The anatomy of a DQG certificate for formaldehyde oxide (H₂COO) with C–O1 at 2.5 Å, (10e, 10o)

The model geometry is planar Cs, with these bond lengths in Å: C–O1 1.26; O1–O2 1.30; C–H1 1.09; C–H2 1.08. Angles: O2–O1–C 121°, H1–C–O1 119°, H2–C–O1 116°. Dihedral: H1–C–O1–O2 0°. From there C–O1 is set to 2.5 Å, the pieces moving rigidly. H is the Coulomb Hamiltonian of 10 electrons in the 10 natural orbitals of a ¹A′ CASSCF/cc-pVDZ solution, with 7 inner orbitals (6 a′, 1 a″) kept full. This finite model is defined by its integrals in double precision, and its lower bounds say nothing about the continuum.

Orbitals (Cs labels; main atomic weights):
1 (a′): σ(C–H); C 2s 51%, H2 1s 23%
2 (a′): σ(C–H); C 2p 55%, H1 1s 24%
3 (a′): σ(O1–O2); O 2p 99%
4 (a′): σ(C–O1); O1 2p 47%, C 2p 36%
5 (a″): mixed π; C 2p 50%, O2 2p 43%
6 (a″): π*(C–O1, O1–O2); C 2p 50%, O2 2p 41%
7 (a′): σ*(C–O1); C 2p 42%, O1 2p 39%
8 (a′): σ*(O1–O2); O2 2p 41%, O1 2p 40%
9 (a′): σ*(C–H); H1 1s 31%, C 2s 29%, H2 1s 23%
10 (a′): σ*(C–H); C 2p 42%, H2 1s 32%

The determinant Φ with occupations |2222200000⟩ lies at −188.1331 hartree. E is H's lowest singlet eigenvalue, in millihartree (mEh) from there, and −E will be called the correlation energy. Which spin and symmetry blocks of the D, Q and G conditions carry the lower bound, and which squares hold its slack?

Energy bounds are rounded outwards (lower ones down, upper ones up). The gaps and percentages that follow come from the printed numbers, except the channels' shares in Φ and Ψ, which are rounded to add up to 100%.

⟨H⟩ is linear in the one- and two-electron density matrices (the moments), so its minimum under conditions that every state obeys is a lower bound, here certified in interval arithmetic. The minimizing moments are called the optimum. With annihilators a, occupations n = a†a and their total N, ⟨B†B⟩ ≥ 0 for any linear combination B of monomials aa (D), a†a† (Q) or a†a (G). The moments are spin-invariant, and obey the sum rules ⟨X(N − 10)⟩ = ⟨XS_z⟩ = 0 for X = 1 or a†a. So the 10 electrons form 15 singlet and 30 triplet pairs, as do the 10 holes. The singlet operators are P(p,q) = (a_p↑a_q↓ + a_q↑a_p↓)/√2, P(p,p) = a_p↑a_p↓ and C(p,q) = (a†_p↑a_q↑ + a†_p↓a_q↓)/√2, and the triplets are represented by R(p,q) = a_p↑a_q↑ and M(p,q) = a†_p↑a_q↓. Each condition thus splits into a singlet and a triplet channel, which are matrices with a row for each operator.

Full CI (9,996 ¹A′ functions) gives a state Ψ with the leading weights |2222200000⟩ 0.310, |2222020000⟩ 0.262, |2221111000⟩ 0.165, |2220202000⟩ 0.115, |2220022000⟩ 0.101, |2202200200⟩ 0.0060 and occupations 1.981, 1.976, 1.959, 1.371, 1.065, 0.936, 0.629, 0.041, 0.023, 0.019. With such a weight, Φ may lie well above the Hartree–Fock determinant, which would make relative gaps look smaller. Ψ proves E ≤ −455.3 and is numerically exact, so a lower bound's gap to that is its own slack. DQG gives E ≥ −480.1 in 3.1 s, a gap of 24.8 mEh, or 5.4% of the correlation energy.

The multipliers found write H − L = Σ w B†B, with L the bound and w ≥ 0 in mEh, up to the sum rules and the spin average. So in Φ the squares add up to −L = 480.1 mEh. These are the largest, with the leading terms of each normalized B (all such details are uncertified).
block | terms of B that annihilate Φ | its other terms | w | ⟨B†B⟩ in Φ | product
G singlet A′ | 0.47 C(8,8) + 0.28 C(4,7) − 0.28 C(9,9) + … | 0.45 C(3,3) − 0.27 C(1,1) − 0.26 C(2,2) − 0.25 C(6,5) + 0.18 C(7,4) + … | 2168 | 0.095 | 206
G singlet A′ | 0.90 C(3,8) − 0.17 C(7,7) − 0.15 C(4,7) + … | −0.16 C(4,4) + 0.14 C(8,3) − 0.13 C(7,4) + 0.13 C(5,5) − 0.12 C(6,5) + … | 931 | 0.049 | 45.6
G singlet A′ | 0.44 C(4,7) − 0.35 C(5,6) − 0.30 C(8,8) + … | −0.35 C(3,3) − 0.32 C(6,5) + 0.26 C(7,4) + 0.23 C(5,5) + 0.06 C(4,4) + … | 206 | 0.17 | 35.0
G singlet A′ | 0.74 C(2,10) − 0.49 C(1,9) + 0.18 C(9,9) + … | 0.11 C(2,2) + 0.10 C(10,2) + 0.10 C(1,1) + 0.09 C(7,4) − 0.09 C(9,1) + … | 672 | 0.031 | 20.8
That is 64% of the sum.

In Ψ they add up to the gap, and the bound would be exact if every B annihilated Ψ. These are the largest there.
block | terms of B that annihilate Φ | its other terms | w | ⟨B†B⟩ in Ψ | product
G singlet A″ | 0.54 C(1,5) + 0.53 C(1,6) + 0.39 C(6,9) + … | 0.11 C(7,5) + 0.09 C(9,5) − 0.07 C(6,4) + 0.06 C(6,1) + … | 231 | 0.0058 | 1.34
G triplet A′ | 0.68 M(1,9) − 0.65 M(2,10) − 0.15 M(3,8) + … | 0.07 M(10,2) − 0.06 M(9,1) − 0.04 M(6,5) − 0.04 M(9,4) + 0.02 M(8,3) + … | 888 | 0.0014 | 1.24
G singlet A′ | 0.47 C(8,8) + 0.28 C(4,7) − 0.28 C(9,9) + … | 0.45 C(3,3) − 0.27 C(1,1) − 0.26 C(2,2) − 0.25 C(6,5) + 0.18 C(7,4) + … | 2168 | 0.00053 | 1.15
G singlet A′ | 0.74 C(2,10) − 0.49 C(1,9) + 0.18 C(9,9) + … | 0.11 C(2,2) + 0.10 C(10,2) + 0.10 C(1,1) + 0.09 C(7,4) − 0.09 C(9,1) + … | 672 | 0.0017 | 1.14
That is 20% of the sum.

Each channel's share of those two sums, over all its squares before rounding, and the bound without it:
channel | rows | in Φ | in Ψ | E ≥ without it | factor on the gap
D singlet | 55 | 12% | 13% | −490.1 | ×1.40
D triplet | 45 | < 1% | 7% | −481.4 | ×1.05
Q singlet | 55 | 12% | 12% | −495.3 | ×1.61
Q triplet | 45 | < 1% | < 1% | −480.1 | ×1.00
G singlet | 100 | 68% | 39% | −3570 | ×126
G triplet | 100 | 8% | 29% | −504.7 | ×1.99

Without the G singlet, the optimum violates G, for example on orbitals 5 [mixed π] and 6 [π*(C–O1, O1–O2)]. Take B₁ = a†₆↓a₅↓ and B₂ = a†₅↑a₆↑.
rounded mean of | Ψ | optimum
B₁†B₁ = n₅↓(1−n₆↓) = n₅↓ − n₅↓n₆↓ | 0.473 | 0.089
B₂†B₂ = (1−n₅↑)n₆↑ = n₆↑ − n₅↑n₆↑ | 0.408 | 0.086
B₁†B₂ = a†₅↓a₆↓a†₅↑a₆↑ = a†₅↑a†₅↓a₆↓a₆↑ | −0.410 | −0.257
In the last column the cross term's size exceeds the Cauchy–Schwarz limit √(0.089×0.086) = 0.087. For B = B₁ + B₂, ⟨B†B⟩ = 0.089 + 0.086 − 2×0.257 = −0.339, against 0.061 in Ψ.

Without the G triplet, the optimum violates G, for example on orbitals 4 [σ(C–O1)] and 6 [π*(C–O1, O1–O2)]. Take B₁ = a†₆↑a₆↓ and B₂ = a†₄↑a₄↓.
rounded mean of | Ψ | optimum
B₁†B₁ = (1−n₆↑)n₆↓ = n₆↓ − n₆↑n₆↓ | 0.089 | 0.011
B₂†B₂ = (1−n₄↑)n₄↓ = n₄↓ − n₄↑n₄↓ | 0.088 | −0.001
B₁†B₂ = a†₆↓a₆↑a†₄↑a₄↓ = a†₄↑a†₆↓a₆↑a₄↓ | −0.055 | 0.030
The last column's −0.001 for B₂ is already impossible, and the cross term makes it worse. For B = B₁ − B₂, ⟨B†B⟩ = 0.011 − 0.001 − 2×0.030 = −0.050, against 0.287 in Ψ.

Without the Q singlet, the optimum violates Q, for example on orbitals 2 [σ(C–H)], 5 [mixed π] and 6 [π*(C–O1, O1–O2)]. Take B₁ = a†₅↑a†₆↓ and B₂ = a†₂↑a†₂↓.
rounded mean of | Ψ | optimum
B₁†B₁ = (1−n₅↑)(1−n₆↓) = 1 − n₅↑ − n₆↓ + n₅↑n₆↓ | 0.030 | 0.028
B₂†B₂ = (1−n₂↑)(1−n₂↓) = 1 − n₂↑ − n₂↓ + n₂↑n₂↓ | 0.007 | 0.010
B₁†B₂ = a₆↓a₅↑a†₂↑a†₂↓ = a†₂↑a†₂↓a₆↓a₅↑ | 0.000 | −0.050
In the last column the cross term's size exceeds the Cauchy–Schwarz limit √(0.028×0.010) = 0.017. For B = B₁ + B₂, ⟨B†B⟩ = 0.028 + 0.010 − 2×0.050 = −0.062, against 0.037 in Ψ.

Without the D singlet, the optimum violates D, for example on orbitals 5 [mixed π], 6 [π*(C–O1, O1–O2)] and 8 [σ*(O1–O2)]. Take B₁ = a₈↓a₈↑ and B₂ = a₆↓a₅↑.
rounded mean of | Ψ | optimum
B₁†B₁ = n₈↑n₈↓ | 0.019 | 0.024
B₂†B₂ = n₅↑n₆↓ | 0.030 | 0.011
B₁†B₂ = a†₈↑a†₈↓a₆↓a₅↑ | 0.000 | 0.045
In the last column the cross term's size exceeds the Cauchy–Schwarz limit √(0.024×0.011) = 0.016. For B = B₁ − B₂, ⟨B†B⟩ = 0.024 + 0.011 − 2×0.045 = −0.055, against 0.049 in Ψ.

Without the D triplet, the optimum violates D, for example on orbitals 2 [σ(C–H)] and 10 [σ*(C–H)]. For B = a₁₀↑a₂↑, B†B = n₂↑n₁₀↑ has the mean 0.003 in Ψ, but −0.002 in that optimum.

Dropping a single symmetry block of G gives these lower bounds, and factors on the gap.
symmetry | rows | singlet | triplet
A′ | 68 | −3570 (×126) | −504.7 (×1.99)
A″ | 32 | −483.1 (×1.12) | −480.1 (×1.00)